Temple's inequality by Wick ordering in two dimensions

(a) A particle in two dimensions has H = −∇² + V with V = x⁴/5 + y⁴/10 + xy²/5 + x² − 2xy + 4y² (ħ²/2m = 1). E₀ is its lowest energy. Enclose E₀ from the mean and variance of H in a Gaussian.
(b) As in (a), with V = x⁴/5 + y⁴/5 + xy²/5 + x² − 2xy + 4y².
(c) As in (a), with V = x⁴/5 + y⁴ + xy²/5 + x² − 2xy + 4y².

Bounds are rounded outwards (lower ones down, upper ones up), and energy variances are rounded up. Gaps and percentages come from the rounded numbers as printed.

(a) The ground state is unchanged by every reversal of coordinates that keeps V; let E₁ be the next such level. With V₀ = x² + 9y²/4,
  V − V₀ = (1/5)(x² − 5y²/12 − 5/4)² + (47/720)(y² + 12x/47 + 15/47)² + (1/6)(xy + y/2 − 1)² + (233/470)(x − 1175y/699 − 5/466)² + (965/16776)(y + 1248/965)² − 13481/23160
V₀'s first such excited state is the one that grows as x times its Gaussian, at 1 + 3/2 + 2 = 9/2, so E₁ ≥ 9/2 − 13481/23160 > 39/10 = ρ. If E₁ ≥ ρ, then (H − E₀)(H − ρ) ≥ 0, so a state of mean energy η < ρ and variance σ² gives Temple's bounds η − σ²/(ρ − η) ≤ E₀ ≤ η.

If a Gaussian φ² gives x the variance α, the Wick powers :x²: = x² − α, :x³: = x³ − 3αx and :x⁴: = x⁴ − 6αx² + 3α² are orthogonal, with ⟨(:xⁿ:)²⟩ = n!αⁿ. Mixed powers are their products. In them, the constant term of Hφ/φ is η and the rest gives σ².

Take φ = e^(−x²/2 − y²), with variances (1/2, 1/4). Then
  Hφ/φ = x⁴/5 + y⁴/10 + xy²/5 − 2xy + 3
    = (1/5):x⁴: + (1/10):y⁴: + (1/5):xy²: + (3/5):x²: − 2:xy: + (3/20):y²: + (1/20):x: + 507/160
  σ² = (1/5)²(3/2) + (1/10)²(3/32) + (1/5)²(1/16) + (3/5)²(1/2) + 2²(1/8) + (3/20)²(1/8) + (1/20)²(1/2) ≤ 0.748
with 67% of that from :xy:. So η = 507/160 and E₀ ≥ 507/160 − 0.748/(39/10 − 507/160) > 2.14.

Take φ = e^(−2x²/3 − y²), with variances (3/8, 1/4). Then
  Hφ/φ = x⁴/5 + y⁴/10 + xy²/5 − 7x²/9 − 2xy + 10/3
    = (1/5):x⁴: + (1/10):y⁴: + (1/5):xy²: − (59/180):x²: − 2:xy: + (3/20):y²: + (1/20):x: + 3019/960
  σ² = (1/5)²(243/512) + (1/10)²(3/32) + (1/5)²(3/64) + (59/180)²(9/32) + 2²(3/32) + (3/20)²(1/8) + (1/20)²(3/8) ≤ 0.431
with 87% of that from :xy:. So η = 3019/960 and E₀ ≥ 3019/960 − 0.431/(39/10 − 3019/960) > 2.57.

So 2.57 ≤ E₀ ≤ 3.15, a gap of 19% of the zero-point energy. Numerically (uncertified) E₀ ≈ 3.070. On the same scale the lower bounds 2.14 and 2.57 miss it by 30% and 16%, and the upper bounds 3.17 and 3.15 by 3.3% and 2.6%.

(b) With V₀ = x² + 9y²/4,
  V − V₀ = (1/5)(x² − y²/2 − 3/2)² + (3/20)(y² − 1/2)² + (1/5)(xy + y/2 − 1/2)² + (3/5)(x − 3y/2)² + (1/5)(y + 1/4)² − 11/20
V₀'s first such excited state is the one that grows as x times its Gaussian, at 1 + 3/2 + 2 = 9/2, so E₁ ≥ 9/2 − 11/20 > 39/10 = ρ.

Take φ = e^(−x²/2 − y²), with variances (1/2, 1/4). Then
  Hφ/φ = x⁴/5 + y⁴/5 + xy²/5 − 2xy + 3
    = (1/5):x⁴: + (1/5):y⁴: + (1/5):xy²: + (3/5):x²: − 2:xy: + (3/10):y²: + (1/20):x: + 51/16
  σ² = (1/5)²(3/2) + (1/5)²(3/32) + (1/5)²(1/16) + (3/5)²(1/2) + 2²(1/8) + (3/10)²(1/8) + (1/20)²(1/2) ≤ 0.759
with 66% of that from :xy:. So η = 51/16 and E₀ ≥ 51/16 − 0.759/(39/10 − 51/16) = 16129/7600 > 2.12.

Take φ = e^(−2x²/3 − y²), with variances (3/8, 1/4). Then
  Hφ/φ = x⁴/5 + y⁴/5 + xy²/5 − 7x²/9 − 2xy + 10/3
    = (1/5):x⁴: + (1/5):y⁴: + (1/5):xy²: − (59/180):x²: − 2:xy: + (3/10):y²: + (1/20):x: + 3037/960
  σ² = (1/5)²(243/512) + (1/5)²(3/32) + (1/5)²(3/64) + (59/180)²(9/32) + 2²(3/32) + (3/10)²(1/8) + (1/20)²(3/8) ≤ 0.443
with 85% of that from :xy:. So η = 3037/960 and E₀ ≥ 3037/960 − 0.443/(39/10 − 3037/960) > 2.56.

So 2.56 ≤ E₀ ≤ 3.17, a gap of 20% of the zero-point energy. Numerically (uncertified) E₀ ≈ 3.090. On the same scale the lower bounds 2.12 and 2.56 miss it by 31% and 17%, and the upper bounds 3.19 and 3.17 by 3.2% and 2.6%.

(c) With V₀ = x² + 9y²/4,
  V − V₀ = (1/5)(x² − y² − 1)² + (4/5)(y² + x/8 − 9/32)² + (2/5)(xy − 1/2)² + (31/80)(x − 64y/31 + 9/124)² + (23/155)(y + 9/23)² − 357/920
V₀'s first such excited state is the one that grows as x times its Gaussian, at 1 + 3/2 + 2 = 9/2, so E₁ ≥ 9/2 − 357/920 > 41/10 = ρ.

Take φ = e^(−x²/2 − y²), with variances (1/2, 1/4). Then
  Hφ/φ = x⁴/5 + y⁴ + xy²/5 − 2xy + 3
    = (1/5):x⁴: + :y⁴: + (1/5):xy²: + (3/5):x²: − 2:xy: + (3/2):y²: + (1/20):x: + 267/80
  σ² = (1/5)²(3/2) + (3/32) + (1/5)²(1/16) + (3/5)²(1/2) + 2²(1/8) + (3/2)²(1/8) + (1/20)²(1/2) ≤ 1.12
with 45% of that from :xy:. So η = 267/80 and E₀ ≥ 267/80 − 1.12/(41/10 − 267/80) = 9119/4880 > 1.868.

Take φ = e^(−5x²/8 − 5y²/4), with variances (2/5, 1/5). Then
  Hφ/φ = x⁴/5 + y⁴ + xy²/5 − 9x²/16 − 2xy − 9y²/4 + 15/4
    = (1/5):x⁴: + :y⁴: + (1/5):xy²: − (33/400):x²: − 2:xy: − (21/20):y²: + (1/25):x: + 3291/1000
  σ² = (1/5)²(384/625) + (24/625) + (1/5)²(4/125) + (33/400)²(8/25) + 2²(2/25) + (21/20)²(2/25) + (1/25)²(2/5) ≤ 0.476
with 67% of that from :xy:. So η = 3291/1000 and E₀ ≥ 3291/1000 − 0.476/(41/10 − 3291/1000) > 2.702.

So 2.702 ≤ E₀ ≤ 3.291, a gap of 18% of the zero-point energy. Numerically (uncertified) E₀ ≈ 3.2234. On the same scale the lower bounds 1.868 and 2.702 miss it by 42% and 16%, and the upper bounds 3.338 and 3.291 by 3.6% and 2.1%.